The order of the levels of a charge screened by a Gaussian cloud

In the continuum in three dimensions, H = −½∇² + V(r) in atomic units, with V(r) = −erfc(0.05r)/r. A level's label starts with its number of radial nodes plus ℓ + 1. In what order do the lowest levels come, and how short a proof does each step have?

Bounds are rounded outwards (lower ones down, upper ones up), and each staircase's heights away from the curve that it bounds, sometimes with an extra margin. Gaps between levels come from the printed numbers.

At a fixed energy ε, w = √r times the radial function obeys w″ = Qw in the variable ln r, with Q = (ℓ + ½)² + 2r²(V − ε). By Sturm's theorem its zeros count the sector's levels below ε, and raising Q can only remove zeros. So a staircase above Q can prove that one level is below ε, and a staircase below Q that the next is above. The table lists consecutive levels from a validated integration, with the running number of states, not counting spin. It then gives the gap to the next level, between the middles of their intervals and relative to the lower one's binding energy, a separating ε, and the fewest steps found for the two staircases, with at most 60 each and round radii.

level | E between | states | gap | ε | steps
1s | −0.4438 and −0.4437 | 1 | 84% | −0.18 | 5 + 4
2s | −0.070487 and −0.070486 | 2 | 0.75% | – | none found
2p | −0.069956 and −0.069955 | 5 | 89% | −0.04 | 7 + 6
3s | −0.007980 and −0.007979 | 6 | 12% | – | none found
3p | −0.007022 and −0.007021 | 9 | 30% | −0.0056 | 53 + 48
3d | −0.004941 and −0.004940 | 14 | – | – | –

Two of these pairs of staircases are written out below. On a step of height ±k², let a be k times its length in ln r. Then y = w′/w becomes k(y + k tanh a)/(k + y tanh a) for +k², and k(y − k tan a)/(k + y tan a) for −k². A finite first step starts w at y = k, and the last step adds a zero if it's entered with y < −k. A wall is an infinitely high step, which starts w at zero or ends the count. Each row gives the radius where a step ends, its height (proved in interval arithmetic), a, the new y and the zeros so far. The proof itself uses unrounded a and y.

For 1s < −0.18, Q = 0.25 + 0.36r² − 2r erfc(0.05r), and a staircase above Q must give at least one zero:
r | height | a | y | zeros
0.38 | 0.26 | – | 0.5099 | 0
0.94 | −0.44 | 0.6008 | 0.03624 | 0
3.3 | −1.21 | 1.381 | −4.865 | 0
6.5 | 7.07 | 1.802 | 3.202 | 1
∞ | wall | – | – | 1

For 2s > −0.18, Q = 0.25 + 0.36r² − 2r erfc(0.05r), and a staircase below Q must give at most one zero:
r | height | a | y | zeros
0.097 | 0.06 | – | 0.2449 | 0
0.42 | −0.51 | 1.047 | −0.6215 | 0
5.1 | −1.87 | 3.414 | −1.150 | 1
∞ | 2.28 | – | k ≈ 1.510 | 1

For 2p < −0.04, Q = 2.25 + 0.08r² − 2r erfc(0.05r), and a staircase above Q must give at least one zero:
r | height | a | y | zeros
1.3 | 2.26 | – | 1.503 | 0
2.3 | −0.02 | 0.08069 | 0.8023 | 0
3.4 | −1.33 | 0.4508 | 0.1826 | 0
7.3 | −2.33 | 1.166 | −2.644 | 0
9.4 | −0.19 | 0.1102 | −8.192 | 0
15.5 | 13.01 | 1.804 | 4.148 | 1
∞ | wall | – | – | 1

For 3s > −0.04, Q = 0.25 + 0.08r² − 2r erfc(0.05r), and a staircase below Q must give at most two zeros:
r | height | a | y | zeros
0.085 | 0.08 | – | 0.2828 | 0
0.235 | −0.21 | 0.4660 | 0.03995 | 0
0.47 | −0.65 | 0.5588 | −0.4502 | 0
0.92 | −1.43 | 0.8032 | −2.770 | 0
11.5 | −5.01 | 5.653 | −0.5986 | 2
∞ | 1.25 | – | k ≈ 1.118 | 2